Weighted Anderson clusters for the spin-(1, ½) Heisenberg ladder with unequal legs

Each cell n ∈ ℤ has spins aₙ and bₙ of lengths 1 and ½ (ħ = 1), and

H = Σₙ [aₙ·aₙ₊₁ + 0.5 bₙ·bₙ₊₁ − 0.5 aₙ·bₙ].

Bound the ground-state energy per cell, e, by sharing each coupling among its copies in a finite cluster, equally and then optimally.

Gaps and percentage ranges come from the printed, rounded bounds, and the ranges are rounded outwards (lower ends down, upper ends up).

If the translates of K add up to H, then e is at least K's lowest level. All bounds are verified and rounded outwards. On the consecutive sites a₁, b₁, a₂, b₂ (written a₁…b₂), equal shares give

K = a₁·a₂ + (1/2) b₁·b₂ − (1/4) (a₁·b₁ + a₂·b₂).

For total spin 0, with a₁ + b₁ of length ½ or 3/2, the matrix is [[−7/8, −√2/2], [−√2/2, −17/8]]. The sectors of K begin at −(12 + √57)/8 ≈ −2.444 for total spin 0 (2 multiplets), −1.949 for 1 (4), −1.019 for 2 (3) and 0.875 for 3 (1). So e ≥ −2.444.

On a₁…b₃, equal shares give

K = (1/2) (a₁·a₂ + a₂·a₃) + (1/4) (b₁·b₂ + b₂·b₃) − (1/6) (a₁·b₁ + a₂·b₂ + a₃·b₃).

The sectors of K begin at −1.620 for total spin ½ (13 multiplets), −1.908 for 3/2 (17), −1.487 for 5/2 (12), −0.553 for 7/2 (5) and 0.875 for 9/2 (1). So e ≥ −1.908.

The lowest multiplet has ⟨a₁·b₁⟩ = 0.41, ⟨a₂·b₂⟩ = 0.35 and ⟨a₃·b₃⟩ = 0.41. To first order, moving part of a negative coupling to a copy with a lower mean raises the level. Optimizing and rounding gives

K = 0.5 a₁·a₂ + 0.5 a₂·a₃ + 0.25 b₁·b₂ + 0.25 b₂·b₃ + 0.05 a₁·b₁ − 0.6 a₂·b₂ + 0.05 a₃·b₃.

The sectors of K begin at −1.851 for total spin ½, −1.8911 for 3/2, −1.398 for 5/2, −0.510 for 7/2 and 0.875 for 9/2. So e ≥ −1.892. This cluster's −1.891 in the table below uses the shares before rounding.

Matrix-product states of bond dimension χ give e ≤ −1.665 (χ = 2), −1.728 (χ = 4), −1.755 (χ = 8), −1.765 (χ = 16) and −1.767 (χ = 32 to 48). For 9 of the 15 clusters tried, picked by their results, the table has the lower bound with equal shares, that level's total spin, and the bound with optimized shares. A gap is the distance to −1.767 as a fraction of |e| ≈ 1.767.

cluster | spins | states | equal shares | total spin | gap | optimized | gap | time
a₁…b₂ | 4 | 36 | −2.444 | 0 | 38% | −2.444 | 38% | 0.01 s
a₁…a₃ | 5 | 108 | −1.979 | 1 | 12% | −1.972 | 12% | 0.01 s
a₁…b₃ | 6 | 216 | −1.908 | 3/2 | 8.0% | −1.891 | 7.0% | 0.02 s
a₁…a₄ | 7 | 648 | −1.924 | ½ | 8.9% | −1.876 | 6.2% | 0.08 s
a₁…b₄ | 8 | 1296 | −1.934 | 0 | 9.5% | −1.875 | 6.1% | 0.2 s
b₁…b₅ | 9 | 2592 | −1.909 | ½ | 8.0% | −1.866 | 5.6% | 0.4 s
a₁…a₅ | 9 | 3888 | −1.864 | 1 | 5.5% | −1.82401 | 3.2% | 0.6 s
a₁…b₅ | 10 | 7776 | −1.850 | 3/2 | 4.7% | −1.816 | 2.8% | 1 s
b₁…b₆ | 11 | 15552 | −1.853 | 1 | 4.9% | −1.816 | 2.8% | 3 s

So −1.816 ≤ e ≤ −1.767. The lower bound comes from the row a₁…b₅, by a separate certificate that is not printed. The cluster b₁…b₅, which cuts a₁·a₂, b₀·b₁, a₁·b₁ on the left and a₅·a₆, b₅·b₆ on the right, leaves an optimized gap of 0.099, which is 1.7 times the 0.05701 of a₁…a₅, which cuts a₀·a₁, b₀·b₁ on the left and a₅·a₆, b₄·b₅, a₅·b₅ on the right. On b₁…b₅ optimizing gains 0.043. With the rest kept equal, reweighting aₙ·aₙ₊₁ alone recovers 73% of the unrounded gain; bₙ·bₙ₊₁ alone, 11%; aₙ·bₙ alone, 5% (separate gains need not add up).

On a₁…b₅, the rounded shares below, listed from left to right, prove e ≥ −1.820. This cluster's −1.816 in the table above uses the shares before rounding. At the optimum, some state of the lowest level gives all copies of a term one mean. The means are uncertified.

term | copies' means at equal shares | new shares | common mean at the optimum | trial state
aₙ·aₙ₊₁ | −1.57, −1.31, −1.31, −1.57 | 0.15, 0.35, 0.35, 0.15 | −1.412 | −1.363
bₙ·bₙ₊₁ | −0.48, −0.38, −0.38, −0.48 | 0.1, 0.15, 0.15, 0.1 | −0.397 | −0.405
aₙ·bₙ | 0.41, 0.37, 0.39, 0.37, 0.41 | 0.04, −0.19, −0.2, −0.19, 0.04 | 0.409 | 0.405

The classical energy is −1.375, so fluctuations deepen it by 28.5 to 32.1%. Linear spin-wave theory gives −1.7295, above [−1.816, −1.767].

With coupling J on aₙ·bₙ, the cluster a₁…b₃ has these rounded best shares. The upper bounds use χ ≤ 16.

J | equal-share bound | shares of aₙ·aₙ₊₁ | bₙ·bₙ₊₁ | aₙ·bₙ | e ≥ | e ≤
−0.25 | −1.818 | 0.5, 0.5 | 0.25, 0.25 | 0.05, −0.35, 0.05 | −1.796 | −1.671
−0.75 | −2.010 | 0.5, 0.5 | 0.25, 0.25 | 0, −0.75, 0 | −2.000 | −1.871
−1 | −2.119 | 0.5, 0.5 | 0.25, 0.25 | −0.1, −0.8, −0.1 | −2.112 | −1.983
−1.5 | −2.346 | 0.5, 0.5 | 0.25, 0.25 | −0.25, −1, −0.25 | −2.342 | −2.217